CH⁶⁺ at a bond length of 5, lowest δ state: finding a lower bound with a short, complete proof

An electron moves around two fixed nuclei on the z axis: A, of charge 6, at z = −2.5, and B, of charge 1, at z = 2.5. Its distances are a from A and b from B. E is the lowest level with angular momentum 2 about the z axis. In atomic units, without the constant Coulomb energy between A and B,
  H = −∇²/2 + V, with V = −6/a − 1/b.
A large variational calculation gives E ≈ −2.19299 (computed), and the continuum for this symmetry starts at 0. The task is to prove a lower bound without a basis set, and to find an upper bound.

Use the prolate spheroidal coordinates λ = (a + b)/5 and μ = (a − b)/5, and let p = λ² − μ², so that λ ≥ 1, −1 ≤ μ ≤ 1 and V = 2μ/p − 14λ/(5p). The lowest state is unique and has no nodes beyond those that its symmetry forces, so it is χ times a function of λ and μ, where χ = (x + iy)². As ∇²χ = 0, ∇²(χf) = χΔf, where Δf = ∇²f + 2∇χ·∇f/χ. Then
  |∇λ|² = 4(λ² − 1)/(25p), |∇μ|² = 4(1 − μ²)/(25p), ∇λ·∇μ = 0, Δλ = 24λ/(25p), Δμ = −24μ/(25p).

The local energy of φ = χ exp(−S) is
  W = Hφ/φ = V + ΔS/2 − |∇S|²/2.
For any state ψ of this form, integration by parts gives ⟨ψ|H − W|ψ⟩ = ∫|∇ψ − ψ∇φ/φ|²/2 ≥ 0, so E ≥ inf W (Barta's inequality). Here S must be finite inside the region. It may have cusps, but no kink across a surface, which would add a delta function to W. To be checked by hand, the proof must be short, so allow at most 20 terms in the numerator of W minus a constant, as one fraction in λ and μ. Limits are for ε → 0⁺. Proved bounds are rounded outwards, the window comes from the printed bounds, and its percentage is rounded up.

A beam search adds simple terms to S one at a time, within that limit, with constants sized from the variational calculation. At each step it keeps up to three forms of S, judged by their gap to the computed E and the length of the numerator, and in all it tries about 60. The steps below retrace the winning form, and show in hindsight that all but the last fall short of the final bound. Each new term is compared with others that are picked afterwards, from those that do clearly worse, or from the best few of those that are too long for the search.

Start with S = αλ + βμ, for which
  W = −2α²(λ² − 1)/(25p) − 2β²(1 − μ²)/(25p) + 2(6α − 35)λ/(25p) + 2(25 − 6β)μ/(25p).
A search over simple configurations finds a few that bound inf W from above.
  At λ = 1, μ = 1 − ε (at B), εW tends to C₁ = 6α/25 − 6β/25 − 2/5, which must not be negative.
  At λ = 1.5, μ = −1 (on the axis, 1.3 from A), W is W₁ = −2α²/25 + 72α/125 + 48β/125 − 124/25.
So inf W ≤ W₁ + 8C₁/5 = −2α²/25 + 24α/25 − 28/5 = −68/25 − 2(α − 6)²/25. Whatever the coefficients, that is at most −2.72.

Some candidates for a term γf, with all the coefficients optimized (computed):
  f | terms in the numerator | best γ | inf W
  μ² | 7 | −0.42 | −2.217
  1/(2 − μ) | 17 | −1.8 | −2.197
  ln(1 + λ² − μ²) | 22 | 1.1 | −2.276
  μ³ | 8 | no gain (meaning under about 1% of what is left to gain)
  1/(1.5 + μ) | 17 | −0.71 | −2.302
The winning form has f = 1/(2 − μ), for which Δf = (8(1 − μ²)/(2 − μ)³ − 24μ/(2 − μ)²)/(25p), so that S = αλ + βμ + γ/(2 − μ).
The optimum has α ≈ 5.08, β ≈ 5.16 and γ ≈ −1.78. To leave room to round the coefficients, aim for E ≥ −2.1974. No short proof of that is found, so settle for E ≥ −2.198.

Round the coefficients to fractions one at a time, optimizing the rest again. Repeat with larger denominators, and keep the shortest proof found. With S = 5.08λ + 5.16μ − 1.8/(2 − μ),
  p(V + 2.198) = 2.198λ² − 2.8λ + 2μ − 2.198μ²
  pΔS/2 = 2.4384λ − 2.4768μ + 0.864μ/(2 − μ)² − 0.288(1 − μ²)/(2 − μ)³
  p|∇S|²/2 = 2.064512(λ² − 1) + 0.08(1 − μ²)(5.16 − 1.8/(2 − μ)²)²
The variables separate, as p(W + 2.198) = F + G with
  F = 2.064512 − 0.3616λ + 0.133488λ²
  G = −0.4768μ − 2.198μ² + 0.864μ/(2 − μ)² − 0.288(1 − μ²)/(2 − μ)³ − 0.08(1 − μ²)(5.16 − 1.8/(2 − μ)²)²
Numerically, F is lowest near λ = 1.35, at 1.8196, and G near μ = −0.65, at −1.8186. As p > 0, it is enough to prove F ≥ 1.819 and G ≥ −1.819.
Clearing the denominators of F,
  N = 125000(F − 1.819) = 30689 − 45200λ + 16686λ²
Put λ = 1 + w, with w ≥ 0. Then
  N = 2175 − 11828w + 16686w²
    Its terms come closest to cancelling near w = 0.36, so try simple squares, including some that are small there, and choose among them by linear programming:
    = 135(4 − 11w)² + 15 + 52w + 351w²
Clearing the denominators of G,
  M = 125000(1.819 + G)(2 − μ)⁴ = 16544 + 15552μ − 46728μ² − 32504μ³ + 48303μ⁴ + 8352μ⁵ − 8494μ⁶
Put μ = 2v − 1, with 0 ≤ v ≤ 1. Then
  M = 18225 − 177984v + 518688v² + 221472v³ − 1933872v⁴ + 1898112v⁵ − 543616v⁶
    = 13000(1 − 5v + 4v²)²(1 − v²) + 400v³(15 − 16v)² + 550(1 − 6v + 5v²)²(9 + 20v) + 2(1 − v)³(367 + 2557v + 31028v² + 1179432v³ + 1592v⁴)/7 + 1191/7 + 3184v⁷/7
In the final forms, every term is a product of squares and of factors that are nonnegative in the allowed ranges, so W ≥ −2.198 everywhere, and E ≥ −2.198.

For an upper bound, try ψ = χP exp(−S), with S = αλ and P a polynomial. With the parameters optimized (computed), a constant polynomial gives −1.36560. Add up to three more terms, one at a time, for as long as each closes at least 5% of the gap to the computed E and leaves the working short.
For the first of them, 10 candidates are tried. The best, and a few of those that do clearly worse, would give:
  λ³: −1.36579
  λ²: −1.36582
  μ: −1.71762
  λ: −1.36583
Keep μ.
The other nine are tried for the next term, and are listed in the same way:
  μ²: −1.96867
  λμ²: −1.95971
  λ³: −1.71763
Keep μ².
The other eight are tried for the next term, and are listed in the same way:
  λ³: −1.96867
  λμ²: −1.96867
  μ³: −2.11088
  μ⁴: −1.97624
Keep μ³.

Take S = 5λ and P = 1 − 5μ + 35μ² − 41μ³. By the variational principle E ≤ ⟨WP² + |∇P|²/2⟩/⟨P²⟩, where ⟨X⟩ is the mean of X with weight |χ|² exp(−2S). Here
  W = V + ΔS/2 − |∇S|²/2 = 2(5 − λ + 5μ − 5λ²)/(5p)
  P² = 1 − 10μ + 95μ² − 432μ³ + 1635μ⁴ − 2870μ⁵ + 1681μ⁶
  |∇P|²/2 = 2(25 − 700μ + 6105μ² − 16520μ³ + 8999μ⁴ + 17220μ⁵ − 15129μ⁶)/(25p)
The volume element times |χ|² is proportional to (1 − μ²)²(λ² − 1)²(λ² − μ²), with μ from −1 to 1 and λ from 1 to ∞. Every integrand is then a polynomial times exp(−kλ), and the integrals Aₙ of λⁿ exp(−kλ) obey Aₙ = A₀ + nAₙ₋₁/k.
With the exact means, ⟨P²⟩ ≈ 103.8672 and ⟨WP² + |∇P|²/2⟩ ≈ −218.8833, which proves E ≤ −2.10733.

Together, −2.198 ≤ E ≤ −2.10733, a window of 0.09067. The continuum for this symmetry starts at 0, so the state is bound, and the window is at most 4.4% of its binding energy.